The second electron miniband of an InGaAs-based superlattice with eight layers in 30.8 nm

At zero in-plane momentum, an electron's envelope u(z) has H = −(d/dz) p (d/dz) + V, with p = (38.1/m) meV nm² for a relative mass m. These model layers repeat without end:

layer | material | d (nm) | V (meV) | m
1 | In0.52Al0.48As | 2.5 | 520 | 0.075
2 | In0.53Ga0.47As | 7 | 0 | 0.043
3 | In0.52Al0.48As | 1.5 | 520 | 0.075
4 | In0.53Ga0.47As | 5 | 0 | 0.043
5 | In0.52Al0.48As | 0.8 | 520 | 0.075
6 | In0.53Ga0.47As | 7 | 0 | 0.043
7 | In0.52Al0.48As | 2 | 520 | 0.075
8 | In0.53Ga0.47As | 5 | 0 | 0.043

Enclose miniband 2 for all Bloch vectors, in meV.

All bounds are rounded outwards (lower ones down, upper ones up). Widths, gaps and percentages come from the printed bounds.

A free (Neumann) cut lets u jump, so it can only lower the levels. A hard (Dirichlet) one forces u = 0, and can only raise them. Neither leaves any dependence on the Bloch vector. Cutting all eight interfaces leaves boxes with levels V + p(jπ/d)², from j = 0 if free and j = 1 if hard. Here p ≈ 508.0, 886.0, 508.0, 886.0, 508.0, 886.0, 508.0, 886.0 and pπ²/d² ≈ 802.2, 178.5, 2228, 349.8, 7834, 178.5, 1253, 349.8. Rounded outwards, the free levels start 0, 0, 0 and the hard ones 179, 179, 350.

Cutting through the middles of layers 1, 3, 5 and 7 leaves four wells.

between layers | lowest free levels ≥ | lowest hard levels ≤
1 and 3 | 65.7, 278.2 | 96.4, 395.1
3 and 5 | 73.3 | 193.4
5 and 7 | 53.2, 259.3 | 109.2, 444.9
7 and 1 | 104.1 | 147.3

Sorted, these put miniband 2 in [65.7, 109.2] and miniband 3 above 73.3, which doesn't separate them.

Each level is certified by a count. A layer's solution with end values u and w gives ⟨H − E⟩ = a(u² + w²) − 2buw, where q = √(|E − V|/p), a = pq cot qd and b = pq/sin qd (hyperbolic if E < V). Adding these forms gives an exact Schur complement, a cyclic matrix in which neighbouring interfaces couple by −b (the last by +b if u is antiperiodic). So the levels below E number Σ ⌊qd/π⌋, over layers with E > V, plus that matrix's negative pivots (Wittrick–Williams).

By Floquet theory the bottom of miniband 2 is the second antiperiodic level. At E = 78, with p and q unrounded in the later columns:

layer | E − V | q | qd | a | b
1 | −442 | 0.9328 | 2.332 | 482.87 | 92.90
2 | 78 | 0.2967 | 2.077 | −145.71 | 300.57
3 | −442 | 0.9328 | 1.399 | 535.32 | 249.07
4 | 78 | 0.2967 | 1.484 | 23.01 | 263.90
5 | −442 | 0.9328 | 0.746 | 748.71 | 579.68
6 | 78 | 0.2967 | 2.077 | −145.71 | 300.57
7 | −442 | 0.9328 | 1.866 | 497.12 | 150.32
8 | 78 | 0.2967 | 1.484 | 23.01 | 263.90

From the interface before layer 1, the diagonal is 505.88, 337.16, 389.61, 558.33, 771.72, 603.00, 351.41, 520.13 and the corner entry 263.90. These rounded entries have pivots 506, 320, 107, −19.4, 4361, 526, 180, 13.7, of the same signs as the exact ones, so the count is 0 + 1 = 1 and the bottom is above 78.

The top of miniband 2 is the second periodic level. At E = 79.5:

layer | E − V | q | qd | a | b
1 | −440.5 | 0.9312 | 2.328 | 482.126 | 93.121
2 | 79.5 | 0.2995 | 2.097 | −154.079 | 306.889
3 | −440.5 | 0.9312 | 1.397 | 534.724 | 249.312
4 | 79.5 | 0.2995 | 1.498 | 19.434 | 266.117
5 | −440.5 | 0.9312 | 0.745 | 748.338 | 579.859
6 | 79.5 | 0.2995 | 2.097 | −154.079 | 306.889
7 | −440.5 | 0.9312 | 1.862 | 496.430 | 150.561
8 | 79.5 | 0.2995 | 1.498 | 19.434 | 266.117

From the interface before layer 1, the diagonal is 501.560, 328.047, 380.645, 554.158, 767.772, 594.259, 342.351, 515.864 and the corner entry −266.117. These rounded entries have pivots 502, 311, 77.6, −247, 1054, 275, 0.34, −6170, of the same signs as the exact ones, so the count is 0 + 2 = 2 and the top is below 79.5.

Bisecting on the same count gives the levels for each choice of cut:

cut at | bottom ≥ | top ≤ | excess over the last row's width | time
every interface | 0 | 179 | 1.3×10⁴% | –
every barrier | 65.7 | 109.2 | 2985% | 0.4 s
middle of layer 1 only | 75.81 | 82.80 | 396% | 0.1 s on average
middle of layer 2 only | 77.9 | 119.7 | 2865% | –
middle of layer 3 only | 68.9 | 90.1 | 1404% | –
middle of layer 4 only | 72.65 | 79.55 | 389% | –
middle of layer 5 only | 70.6 | 95.9 | 1694% | –
middle of layer 6 only | 76.6 | 115.7 | 2673% | –
middle of layer 7 only | 77.83 | 80.58 | 95% | –
middle of layer 8 only | 78.01 | 79.49 | 5.0% | –
no cut | 78.05 | 79.46 | – | 0.1 s

The free cut in layer 3 loses about 9.2 at the bottom. Adding γu² just after it and subtracting γu² just before it changes nothing in the uncut crystal, but makes the bound 75.02 at γ = −180, 78.05 at γ = −360 and 71.06 at γ = −720 meV nm. These γ are chosen from the uncut crystal's edge state, as about half, once and twice its p(du/dz)/u ≈ −360 there.

With no cut, the bottom is also at most 78.06 and the top at least 79.45, so the width lies in [1.39, 1.41]. Miniband 1 ends in [64.36, 64.37], so the gap below lies in [13.68, 13.70]. Miniband 3 starts in [119.76, 119.77], so the gap above lies in [40.30, 40.32].